Li₂⁴⁺ at a bond length of 0.5: a lower bound from the local energy of a Jastrow function, built term by term from a shortlist

Two electrons move around these fixed nuclei, with positions (x, y, z) in bohr:
  1: charge 3 at (0, 0, −0.25)
  2: charge 3 at (0, 0, 0.25)
E is the ground-state energy. In atomic units, without the constant repulsion between the nuclei, H = −∇²/2 + V, where ∇ acts on the coordinates of both electrons, u is the distance between them, and V is 1/u plus the sum over electrons and nuclei of −(charge)/(distance). Write Δ for ∇².
A variational calculation with many Gaussians gives −20.313, a little above E (computed). The task is to prove a lower bound without a basis set.

Terms that are alike share a coefficient, and are written as sums:
  Σ is over all the nuclei
  Σ_K is over the pair (1, 2), 0.50 apart
Inside a sum, a is an electron's distance from the first nucleus and b from the second. So |∇a| = 1 and Δa = 2/a, and c = ∇a·∇b is the cosine of the angle between the directions to the two nuclei. Also r² = x² + y² + z². A term for one electron stands for its sum over both.
Terms for both electrons depend on u and, inside a sum, on the electrons' distances a₁ and a₂ from the nucleus, on Hylleraas's coordinates s = a₁ + a₂ and t = a₁ − a₂, and on the scalar product h of their positions measured from it. In those terms p = a₁a₂, and c is instead h/p, the cosine of the angle between the electrons. Then
  |∇s|² = 2, |∇t|² = 2, |∇u|² = 2, |∇h|² = (s² + t²)/2, ∇s·∇t = 0, ∇s·∇u = s(1 − c)/u, ∇s·∇h = sc, ∇t·∇u = t(1 + c)/u, ∇t·∇h = −tc, ∇u·∇h = −u, Δs = 2s/p, Δt = −2t/p, Δu = 4/u, Δh = 0.
They may also use g = Σ(1/(0.05 + a²)), v = z/√(0.2 + r²) and w = z/(0.2 + r²), with a subscript for the electron.

The local energy of φ = exp(−S) is
  W = Hφ/φ = V + ΔS/2 − |∇S|²/2.
For any state ψ, integration by parts gives ⟨ψ|H − W|ψ⟩ = ∫|∇ψ − ψ∇φ/φ|²/2 ≥ 0, so E ≥ inf W (Barta's inequality). Here S must be finite inside the region. It may have cusps, but no kink across a surface, which would add a delta function to W. W is concave in the coefficients of S, so optimizing them is a convex problem with one constraint for each configuration, and only a few constraints are active. Adding a multiple of f to S changes W at the rate Δf/2 − ∇S·∇f. It can raise the best bound by at most its coefficient times the sum of these rates, weighted by the active constraints' Lagrange multipliers. Limits are for ε → 0⁺. Where W diverges, the constraint is that its leading coefficient is not negative, and the rates are those of that coefficient. The rates use the printed coefficients. Multipliers and optimized values are only computed. The multipliers add up to 1, apart from those where W diverges, and negligible ones are left out. “Proved” means that W ≥ the bound was verified for all configurations by interval arithmetic on boxes, with 1/r as a coordinate far away, and with each pole bounded through its coefficient. In six dimensions that is costly, so only the last S is proved. To keep it affordable, the optimization holds the coefficient of each pole at a nucleus above 0.036, and that of 1/u above 0.15. The proved bound is rounded down, and the gaps and the final percentage come from the printed energies.

Start with S = α Σ(a), a product of orbitals on all the nuclei. W's poles at the nuclei must not be negative, so α ≥ 3. But far away all the ∇a are parallel, so |∇S|² tends to at least 72, and the best bound is only −36. S needs each cusp only near its own nucleus.

The first new term comes from a scan of logarithms and reciprocals of sums over the nuclei, with constants sized from the charges and the variational calculation. Every candidate in turn is added, with all the coefficients roughly optimized, and one is picked by how much of the gap to the computed E it closes, with a penalty for its length. The other candidates shown are sampled afterwards, favouring those that gain, but leaving out any that beat it or nearly tie.

Round 1. About 20 candidates are tried for a term βf, including these:
  f = ln(Σ(1/(2 + a)⁴)), for which, with m for the sum, ∇m = Σ((−4/(2 + a)⁵)∇a), Δm = Σ(20/(2 + a)⁶ − 8/(a(2 + a)⁵)) and Δf = Δm/m − |∇m|²/m².
  f = ln(Σ(exp(−2.5a))), for which, with m for the sum, ∇m = Σ((−2.5 exp(−2.5a))∇a), Δm = Σ((6.25 − 5/a) exp(−2.5a)) and Δf = Δm/m − |∇m|²/m².
  f = 1/Σ(1/(2 + a)), for which, with m for the sum, ∇m = Σ((−1/(2 + a)²)∇a), Δm = Σ(2/(2 + a)³ − 2/(a(2 + a)²)) and Δf = 2|∇m|²/m³ − Δm/m².
  f = ln(Σ(exp(−4a))), for which, with m for the sum, ∇m = Σ((−4 exp(−4a))∇a), Δm = Σ((16 − 8/a) exp(−4a)) and Δf = Δm/m − |∇m|²/m².
With all the coefficients optimized again:
  f | best β | bound
  ln(Σ(1/(2 + a)⁴)) | −2.5 | −23.0
  ln(Σ(exp(−2.5a))) | −1.4 | −21.5
  1/Σ(1/(2 + a)) | 19 | −21.7
  ln(Σ(exp(−4a))) | −0.60 | −21.9
Keep ln(Σ(exp(−2.5a))), so that S = α Σ(a) + β ln(Σ(exp(−2.5a))).
Refined further, the optimum has β ≈ −1.37 and α ≈ 0.381, and before rounding gives inf W ≈ −21.49 (computed), which leaves a gap of 1.2 to the computed E.
At the optimum, the active constraints are:
  (1) electron 1 at (0.33, 0, 0), 0.41 from nuclei 1 and 2; electron 2 at (−0.33, 0, 0), 0.41 from nuclei 1 and 2; u ≈ 0.66: multiplier 0.82
  (2) electron 1 at (0, 0, 0.36), 0.11 from nucleus 2; electron 2 at (0, 0, −0.36), 0.11 from nucleus 1; u ≈ 0.72: multiplier 0.18

Later terms often gain nothing until others are there, so a larger search, which is not shown, first makes a shortlist. From about 160 simple terms, sized in the same way, it adds many to S, picking each to reduce the mean square of W's shortfall below a goal near the computed E. It then drops the least useful of them until nine are left, and repeats the adding and dropping twice more.
The later rounds go back to the S of round 1, and only decide in what order to add these terms, and when to stop. Each optimizes roughly with every unused one, then fully with the three that look best, and keeps the best of those. Their pairs are tried too, and the best pair is kept instead if it does clearly better and none of the three gains much alone. Only then are the pairs shown, without near-ties. A few other terms are drawn at random for comparison. They are never kept, and are left out if they nearly tie with the best of the three, or beat it.

Round 2. The shortlist has nine candidates for a term γf, and these look best:
  f = Σ(u/(0.3 + s)²), Δf = Σ(4/(u(0.3 + s)²) − 4s(1 − c)/(u(0.3 + s)³) − 4su/(p(0.3 + s)³) + 12u/(0.3 + s)⁴).
  f = Σ(ln(0.5 + s + u)), Δf = Σ(4/(u(0.5 + s + u)) + 2s/(p(0.5 + s + u)) − 4/(0.5 + s + u)² − 2s(1 − c)/(u(0.5 + s + u)²)).
  f = u/(1 + u), Δf = 4/(u(1 + u)) − 8/(1 + u)² + 4u/(1 + u)³.
Others, for comparison:
  f = Σ(t²/(1 + u)²), Δf = Σ(4/(1 + u)² − 4t²/(p(1 + u)²) − 8t²(2 + c)/(u(1 + u)³) + 12t²/(1 + u)⁴).
  f = Σ_K((a − b)⁴), Δf = Σ_K(8(a − b)³/a − 8(a − b)³/b + 24(1 − c)(a − b)²).
With all the coefficients optimized again:
  f | rates at (1), (2) | weighted sum | best γ | bound
  Σ(u/(0.3 + s)²) | −4.4, −17 | −6.7 | −0.036 | −21.35
  Σ(ln(0.5 + s + u)) | −6.0, −5.5 | −5.9 | −0.10 | −21.33
  u/(1 + u) | −1.8, −2.3 | −1.9 | −0.39 | −20.94
  Σ(t²/(1 + u)²) | 1.5, −2.2 | 0.83 | 0.052 | −21.47
  Σ_K((a − b)⁴) | 0, −7.5 | −1.4 | −0.014 | −21.48
Keep u/(1 + u), so that S = α Σ(a) + β ln(Σ(exp(−2.5a))) + γu/(1 + u).
Refined further, the optimum has γ ≈ −0.39, β ≈ −1.37 and α ≈ 0.436, and before rounding gives inf W ≈ −20.94 (computed), which leaves a gap of 0.63.
At the optimum, the active constraints are:
  (1) electron 1 at (0.234, 0, 0.255), 0.23 from nucleus 2; electron 2 at (0.234, 0, −0.256), 0.23 from nucleus 1; u ≈ 0.51: multiplier 0.98
  (2) electron 1 at (−0.42, 0, 0), 0.49 from nuclei 1 and 2; electron 2 at (0.42, 0, 0), 0.49 from nuclei 1 and 2; u ≈ 0.84: multiplier 0.02

Round 3. The shortlist has eight candidates for a term δf, and these look best:
  f = Σ_K(ln(0.3 + ab)), Δf = Σ_K(2a/(b(0.3 + ab)) + 2b/(a(0.3 + ab)) + 2c/(0.3 + ab) − a²/(0.3 + ab)² − b²/(0.3 + ab)² − 2abc/(0.3 + ab)²).
  f = v₁v₂.
  f = (w₁ − w₂)²/(0.5 + u).
Others, for comparison:
  f = Σ(ln(2 + s)), Δf = Σ(2s/(p(2 + s)) − 2/(2 + s)²).
  f = Σ(t²u/(0.3 + s)²), Δf = Σ(4t²(2 + c)/(u(0.3 + s)²) + 4u/(0.3 + s)² − 4t²u/(p(0.3 + s)²) + 4st²(c − 1)/(u(0.3 + s)³) − 4st²u/(p(0.3 + s)³) + 12t²u/(0.3 + s)⁴).
  f = (g₁ + g₂)/(0.5 + u).
With all the coefficients optimized again:
  f | rates at (1), (2) | weighted sum | best δ | bound
  Σ_K(ln(0.3 + ab)) | 0.72, −4.4 | 0.62 | 0.094 | −20.89
  v₁v₂ | 3.0, 0 | 2.9 | 0.031 | −20.88
  (w₁ − w₂)²/(0.5 + u) | −45, 11 | −44 | −0.0043 | −20.78
  Σ(ln(2 + s)) | −0.23, −1.6 | −0.26 | −0.091 | −20.92
  Σ(t²u/(0.3 + s)²) | 2.2, 2.1 | 2.2 | 0.0076 | −20.93
  (g₁ + g₂)/(0.5 + u) | 210, 190 | 210 | 0.00032 | −20.89
Keep (w₁ − w₂)²/(0.5 + u), so that S = α Σ(a) + β ln(Σ(exp(−2.5a))) + γu/(1 + u) + δ(w₁ − w₂)²/(0.5 + u).
Refined further, the optimum has δ ≈ −0.00429, γ ≈ −0.425, β ≈ −1.33 and α ≈ 0.461, and before rounding gives inf W ≈ −20.78 (computed), which leaves a gap of 0.47.
At the optimum, the active constraints are:
  (1) electron 1 at (−0.36, 0, 0), 0.44 from nuclei 1 and 2; electron 2 at (0.36, 0, 0), 0.44 from nuclei 1 and 2; u ≈ 0.72: multiplier 0.64
  (2) electron 1 at (0.15, 0, 0.22), 0.15 from nucleus 2; electron 2 at (0.37, 0, −0.19), 0.37 from nucleus 1; u ≈ 0.47: multiplier 0.25
  (3) electron 1 at (0, 0, 0.327), 0.077 from nucleus 2; electron 2 at (0.002, 0, 1.342), 1.1 from nucleus 2; u ≈ 1.0: multiplier 0.11
  (4) electron 1 at (ε, 0, 0.25), on nucleus 2; electron 2 at (0.3, 0, 0.53), 0.41 from nucleus 2; u ≈ 0.41: εW → α − 1.94β − 3 (to three digits), multiplier 0.72
  (5) electron 1 at (0.38, 0, 0), 0.45 from nuclei 1 and 2; electron 2 at (0.38 + 0.6ε, −0.1ε, −0.8ε), 0.45 from nuclei 1 and 2; u → 0: εW → 1.99γ + 0.995 (to three digits), multiplier 0.45

Round 4. The shortlist has seven candidates for a term ηf, and these look best:
  f = v₁v₂.
  f = Σ_K(ln(0.3 + ab)).
  f = Σ_K(1/(0.03 + ab)), Δf = Σ_K(−2a/(b(0.03 + ab)²) − 2b/(a(0.03 + ab)²) − 2c/(0.03 + ab)² + 2a²/(0.03 + ab)³ + 2b²/(0.03 + ab)³ + 4abc/(0.03 + ab)³).
Others, for comparison:
  f = ln(0.5 + u), Δf = 4/(u(0.5 + u)) − 2/(0.5 + u)².
  f = Σ(t⁴/(0.3 + s)⁴), Δf = Σ(24t²/(0.3 + s)⁴ − 8t⁴/(p(0.3 + s)⁴) − 8st⁴/(p(0.3 + s)⁵) + 40t⁴/(0.3 + s)⁶).
  f = ln(0.1 + r²), Δf = 6/(0.1 + r²) − 4r²/(0.1 + r²)².
With all the coefficients optimized again:
  f | rates at (1), (2), (3), (4), (5) | weighted sum | best η | bound
  v₁v₂ | 0, 1.7, −9.0, 0, 0 | −0.57 | no gain (meaning under about 1% of what is left to gain)
  Σ_K(ln(0.3 + ab)) | −2.4, 2.1, 10, 1.7, 0 | 1.3 | 0.070 | −20.71
  Σ_K(1/(0.03 + ab)) | 97, 120, −2.6, −560, 0 | −310 | no gain
  ln(0.5 + u) | −3.88, 2.02, 1.00, 0, 3.98 | −0.077 | no gain
  Σ(t⁴/(0.3 + s)⁴) | 0, 1.1, −8.6, −1.7, 0 | −1.9 | no gain
  ln(0.1 + r²) | −4.7, 1.1, −9.5, 0, 0 | −3.8 | −0.0025 | −20.77
Keep Σ_K(ln(0.3 + ab)), so that S = α Σ(a) + β ln(Σ(exp(−2.5a))) + γu/(1 + u) + δ(w₁ − w₂)²/(0.5 + u) + η Σ_K(ln(0.3 + ab)).
Refined further, the optimum has η ≈ 0.0708, δ ≈ −0.00719, γ ≈ −0.424, β ≈ −1.25 and α ≈ 0.496, and before rounding gives inf W ≈ −20.71 (computed), which leaves a gap of 0.40.
At the optimum, the active constraints are:
  (1) electron 1 at (0.168, 0, 0.116), 0.21 from nucleus 2; electron 2 at (0.622, 0, −0.298), 0.62 from nucleus 1; u ≈ 0.61: multiplier 0.84
  (2) electron 1 at (0, 0, −0.53), 0.28 from nucleus 1; electron 2 at (0, 0, 0.53), 0.28 from nucleus 2; u ≈ 1.1: multiplier 0.12
  (3) electron 1 at (0, 0, 0.33), 0.080 from nucleus 2; electron 2 at (0, 0, 0.85), 0.60 from nucleus 2; u ≈ 0.52: multiplier 0.02
  (4) electron 1 at (−0.38, 0, 0), 0.45 from nuclei 1 and 2; electron 2 at (0.38, 0, 0), 0.45 from nuclei 1 and 2; u ≈ 0.76: multiplier 0.02
  (5) electron 1 at (ε, 0, 0.25), on nucleus 2; electron 2 at (0.3, 0, 0.53), 0.41 from nucleus 2; u ≈ 0.41: εW → α − 1.94β + 1.67η − 3 (to three digits), multiplier 1.5

Round 5. The shortlist has six candidates for a term ζf, and these look best:
  f = Σ_K(1/(0.03 + ab)).
  f = Σ(t²/(0.5 + u)²), Δf = Σ(4/(0.5 + u)² − 4t²/(p(0.5 + u)²) − 8t²(2 + c)/(u(0.5 + u)³) + 12t²/(0.5 + u)⁴).
  f = v₁v₂.
Others, for comparison:
  f = Σ(u²/(0.5 + s + u)²), Δf = Σ(12/(0.5 + s + u)² − 8s(1 − c)/(0.5 + s + u)³ − 24u/(0.5 + s + u)³ − 4su²/(p(0.5 + s + u)³) + 12su(1 − c)/(0.5 + s + u)⁴ + 24u²/(0.5 + s + u)⁴).
  f = Σ(t²/(0.5 + s)²), Δf = Σ(4/(0.5 + s)² − 4t²/(p(0.5 + s)²) − 4st²/(p(0.5 + s)³) + 12t²/(0.5 + s)⁴).
  f = ln(Σ(1/(0.2 + a)²)), for which, with m for the sum, ∇m = Σ((−2/(0.2 + a)³)∇a), Δm = Σ(6/(0.2 + a)⁴ − 4/(a(0.2 + a)³)) and Δf = Δm/m − |∇m|²/m².
With all the coefficients optimized again:
  f | rates at (1), (2), (3), (4), (5) | weighted sum | best ζ | bound
  Σ_K(1/(0.03 + ab)) | 50, 160, 57, 94, −560 | −780 | −0.000013 | −20.71
  Σ(t²/(0.5 + u)²) | −6.1, 2.0, −16, 2.5, −0.99 | −6.6 | −0.011 | −20.70
  v₁v₂ | 0.73, 7.8, −9.2, 0, 0 | 1.4 | no gain
  Σ(u²/(0.5 + s + u)²) | 0.91, −1.7, 1.4, −1.6, −0.15 | 0.33 | no gain
  Σ(t²/(0.5 + s)²) | −0.97, 1.2, −6.7, 2.0, −1.4 | −2.9 | no gain
  ln(Σ(1/(0.2 + a)²)) | 6.6, 15, −31, 11, −9.2 | −6.9 | −0.0023 | −20.71
Some pairs, as ζf + κg:
  f | g | best ζ, κ | bound
  Σ(t²/(0.5 + u)²) | Σ_K(1/(0.03 + ab)) | −0.010, −0.000038 | −20.68
  Σ_K(1/(0.03 + ab)) | v₁v₂ | −0.000019, −0.0034 | −20.71
  Σ(t²/(0.5 + u)²) | v₁v₂ | −0.042, 0.060 | −20.64
Keep Σ(t²/(0.5 + u)²) and v₁v₂, so that S = α Σ(a) + β ln(Σ(exp(−2.5a))) + γu/(1 + u) + δ(w₁ − w₂)²/(0.5 + u) + η Σ_K(ln(0.3 + ab)) + ζ Σ(t²/(0.5 + u)²) + κv₁v₂.
Refined further, the optimum has κ ≈ 0.061, ζ ≈ −0.0423, η ≈ 0.157, δ ≈ −0.00238, γ ≈ −0.425, β ≈ −1.16 and α ≈ 0.513, and before rounding gives inf W ≈ −20.64 (computed), which leaves a gap of 0.33.
At the optimum, the active constraints are:
  (1) electron 1 at (−0.14, 0, 0.55), 0.33 from nucleus 2; electron 2 at (0.28, 0, −0.07), 0.33 from nucleus 1; u ≈ 0.75: multiplier 0.46
  (2) electron 1 at (−0.4, 0, 0), 0.47 from nuclei 1 and 2; electron 2 at (0.4, 0, 0), 0.47 from nuclei 1 and 2; u ≈ 0.80: multiplier 0.4
  (3) electron 1 at (0.04, 0, 0.13), 0.13 from nucleus 2; electron 2 at (0.04, 0, −0.13), 0.13 from nucleus 1; u ≈ 0.26: multiplier 0.09
  (4) electron 1 at (0, 0, 0.37), 0.12 from nucleus 2; electron 2 at (0.01, 0, 0.77), 0.52 from nucleus 2; u ≈ 0.40: multiplier 0.05
  (5) electron 1 at (ε, 0, 0.25), on nucleus 2; electron 2 at (1/ε, 0, 0.1/ε), far away: εW → α − 1.94β + 1.67η − 3 (to three digits), multiplier 1.1
  (6) electron 1 at (0.01, 0, 0), 0.25 from nuclei 1 and 2; electron 2 at (0.01 + 0.8ε, −0.4ε, −0.4ε), 0.25 from nuclei 1 and 2; u → 0: εW → 2.04γ + 1.02 (to three digits), multiplier 0.37

Round 6. The shortlist has four candidates for a term νf, and these look best:
  f = Σ(t²u/(0.3 + s)³), Δf = Σ(4t²(2 + c)/(u(0.3 + s)³) + 4u/(0.3 + s)³ − 4t²u/(p(0.3 + s)³) + 6st²(c − 1)/(u(0.3 + s)⁴) − 6st²u/(p(0.3 + s)⁴) + 24t²u/(0.3 + s)⁵).
  f = Σ(u/(0.3 + s)²).
  f = Σ_K(1/(0.03 + ab)).
Others, for comparison:
  f = Σ(t²/(0.3 + s + u)²), Δf = Σ(4/(0.3 + s + u)² − 4t²/(p(0.3 + s + u)²) − 8t²(2 + c)/(u(0.3 + s + u)³) − 4st²/(p(0.3 + s + u)³) + 12st²(1 − c)/(u(0.3 + s + u)⁴) + 24t²/(0.3 + s + u)⁴).
  f = z²/√(0.3 + r²), Δf = −7z²/((0.3 + r²)√(0.3 + r²)) + 3r²z²/((0.3 + r²)²√(0.3 + r²)) + 2/√(0.3 + r²).
  f = Σ(ln(0.3 + s + u)), Δf = Σ(4/(u(0.3 + s + u)) + 2s/(p(0.3 + s + u)) − 4/(0.3 + s + u)² − 2s(1 − c)/(u(0.3 + s + u)²)).
  f = ln(0.3 + r²), Δf = 6/(0.3 + r²) − 4r²/(0.3 + r²)².
With all the coefficients optimized again:
  f | rates at (1), (2), (3), (4), (5), (6) | weighted sum | best ν | bound
  Σ(t²u/(0.3 + s)³) | 1.7, 1.7, 5.6, 2.9, 0, 0 | 2.1 | 0.029 | −20.60
  Σ(u/(0.3 + s)²) | −1.4, −2.5, 18, 10, 0, 6.4 | 2.8 | no gain
  Σ_K(1/(0.03 + ab)) | 110, 89, −350, 230, −560, 0 | −550 | −0.000071 | −20.62
  Σ(t²/(0.3 + s + u)²) | 0.76, 0.96, −5.2, −3.0, 0, 0 | 0.12 | no gain
  z²/√(0.3 + r²) | −2.7, 2.9, 4.0, −9.2, 0, 0 | −0.18 | no gain
  Σ(ln(0.3 + s + u)) | −6.4, −7.6, 35, 3.8, 0, 5.1 | −0.76 | no gain
  ln(0.3 + r²) | −2.10, −1.94, 19.7, −7.24, 0, 0 | −0.33 | no gain
Keep Σ(t²u/(0.3 + s)³), so that S = α Σ(a) + β ln(Σ(exp(−2.5a))) + γu/(1 + u) + δ(w₁ − w₂)²/(0.5 + u) + η Σ_K(ln(0.3 + ab)) + ζ Σ(t²/(0.5 + u)²) + κv₁v₂ + ν Σ(t²u/(0.3 + s)³).
Refined further, the optimum has ν ≈ 0.0279, κ ≈ 0.0763, ζ ≈ −0.0578, η ≈ 0.176, δ ≈ −0.00082, γ ≈ −0.425, β ≈ −1.16 and α ≈ 0.502, and before rounding gives inf W ≈ −20.596 (computed), which leaves a gap of 0.28.
At the optimum, the active constraints are:
  (1) electron 1 at (−0.21, 0, 0.51), 0.33 from nucleus 2; electron 2 at (0.32, 0, −0.01), 0.40 from nucleus 1; u ≈ 0.74: multiplier 0.64
  (2) electron 1 at (−0.4, 0, 0), 0.47 from nuclei 1 and 2; electron 2 at (0.4, 0, 0), 0.47 from nuclei 1 and 2; u ≈ 0.80: multiplier 0.25
  (3) electron 1 at (0.08, 0, 0.14), 0.14 from nucleus 2; electron 2 at (0.08, 0, −0.14), 0.14 from nucleus 1; u ≈ 0.28: multiplier 0.11
  (4) electron 1 at (ε, 0, 0.25), on nucleus 2; electron 2 at (1.84, 0, −0.23), 1.8 from nucleus 1; u ≈ 1.9: εW → α − 1.94β + 1.67η − 0.659ζ − 1.56ν − 3 (to three digits), multiplier 1.3
  (5) electron 1 at (0.01, 0, 0), 0.25 from nuclei 1 and 2; electron 2 at (0.01 + 0.8ε, −0.4ε, −0.4ε), 0.25 from nuclei 1 and 2; u → 0: εW → 2.04γ + 1.02 (to three digits), multiplier 0.43

Round 7. The shortlist has three candidates for a term τf:
  f = Σ(u/(0.3 + s)²).
  f = Σ_K(1/(0.03 + ab)).
  f = Σ(ln(0.5 + s + u)).
Others, for comparison:
  f = Σ(t⁴/(0.5 + s)⁴), Δf = Σ(24t²/(0.5 + s)⁴ − 8t⁴/(p(0.5 + s)⁴) − 8st⁴/(p(0.5 + s)⁵) + 40t⁴/(0.5 + s)⁶).
  f = √(0.3 + r²), Δf = 3/√(0.3 + r²) − r²/((0.3 + r²)√(0.3 + r²)).
With all the coefficients optimized again:
  f | rates at (1), (2), (3), (4), (5) | weighted sum | best τ | bound
  Σ(u/(0.3 + s)²) | −1.6, −2.5, 15, −0.36, 6.4 | 2.3 | no gain
  Σ_K(1/(0.03 + ab)) | 110, 90, −200, −560, 0 | −660 | −0.000065 | −20.563
  Σ(ln(0.5 + s + u)) | −6.3, −6.8, 24, 0.23, 4.1 | −1.0 | no gain
  Σ(t⁴/(0.5 + s)⁴) | 0.22, 0, 1.0, −1.5, 0 | −1.7 | −0.038 | −20.568
  √(0.3 + r²) | −0.69, −0.16, 5.0, 0, 0 | 0.068 | no gain
Keep Σ_K(1/(0.03 + ab)), so that S = α Σ(a) + β ln(Σ(exp(−2.5a))) + γu/(1 + u) + δ(w₁ − w₂)²/(0.5 + u) + η Σ_K(ln(0.3 + ab)) + ζ Σ(t²/(0.5 + u)²) + κv₁v₂ + ν Σ(t²u/(0.3 + s)³) + τ Σ_K(1/(0.03 + ab)).
Refined further, the optimum has τ ≈ −0.0000636, ν ≈ 0.0353, κ ≈ 0.0698, ζ ≈ −0.0604, η ≈ 0.164, δ ≈ −0.00174, γ ≈ −0.425, β ≈ −1.15 and α ≈ 0.512, and before rounding gives inf W ≈ −20.563 (computed), which leaves a gap of 0.25.
At the optimum, the active constraints with the largest multipliers, apart from those where W diverges, are:
  (1) electron 1 at (0.33, 0, −0.12), 0.35 from nucleus 1; electron 2 at (−0.33, 0, 0.12), 0.35 from nucleus 2; u ≈ 0.70: multiplier 0.498
  (2) electron 1 at (−0.2, 0, 0.47), 0.30 from nucleus 2; electron 2 at (0.28, 0, −0.06), 0.34 from nucleus 1; u ≈ 0.72: multiplier 0.25
  (3) electron 1 at (0, 0, −0.18), 0.070 from nucleus 1; electron 2 at (−0.01, 0, 0.6), 0.35 from nucleus 2; u ≈ 0.78: multiplier 0.13
  (4) electron 1 at (−0.03, 0, 0.38), 0.13 from nucleus 2; electron 2 at (0.42, 0, 0.47), 0.47 from nucleus 2; u ≈ 0.46: multiplier 0.12

Round 8. The shortlist has two candidates for a term ξf:
  f = Σ(u/(0.3 + s)²).
  f = Σ(ln(0.5 + s + u)).
Another, for comparison:
  f = (v₁ − v₂)².
With all the coefficients optimized again:
  f | best ξ | bound
  Σ(u/(0.3 + s)²) | no gain
  Σ(ln(0.5 + s + u)) | −0.041 | −20.551
  (v₁ − v₂)² | no gain
One pair, as ξf + θg:
  f | g | best ξ, θ | bound
  Σ(ln(0.5 + s + u)) | Σ(u/(0.3 + s)²) | −0.087, 0.019 | −20.495
Keep Σ(ln(0.5 + s + u)) and Σ(u/(0.3 + s)²), so that S = α Σ(a) + β ln(Σ(exp(−2.5a))) + γu/(1 + u) + δ(w₁ − w₂)²/(0.5 + u) + η Σ_K(ln(0.3 + ab)) + ζ Σ(t²/(0.5 + u)²) + κv₁v₂ + ν Σ(t²u/(0.3 + s)³) + τ Σ_K(1/(0.03 + ab)) + ξ Σ(ln(0.5 + s + u)) + θ Σ(u/(0.3 + s)²).
Refined further, the optimum has θ ≈ 0.0187, ξ ≈ −0.0865, τ ≈ −0.000273, ν ≈ 0.0525, κ ≈ 0.0408, ζ ≈ −0.0532, η ≈ 0.14, δ ≈ −0.00382, γ ≈ −0.31, β ≈ −1.19 and α ≈ 0.549, and before rounding gives inf W ≈ −20.495 (computed), which leaves a gap of 0.18.

With the coefficients rounded one at a time, optimizing the rest again, and with room left for the interval arithmetic,
  S = 0.552 Σ(a) − 1.193 ln(Σ(exp(−2.5a))) − 0.307u/(1 + u) − 0.004(w₁ − w₂)²/(0.5 + u) + 0.14 Σ_K(ln(0.3 + ab)) − 0.05 Σ(t²/(0.5 + u)²) + 0.04v₁v₂ + 0.05 Σ(t²u/(0.3 + s)³) − 0.0003 Σ_K(1/(0.03 + ab)) − 0.09 Σ(ln(0.5 + s + u)) + 0.02 Σ(u/(0.3 + s)²)
is proved to give E ≥ −20.52. Without the electrons' repulsion the energy would be −22.48 (computed), so the bound recovers about 90% of what the repulsion adds.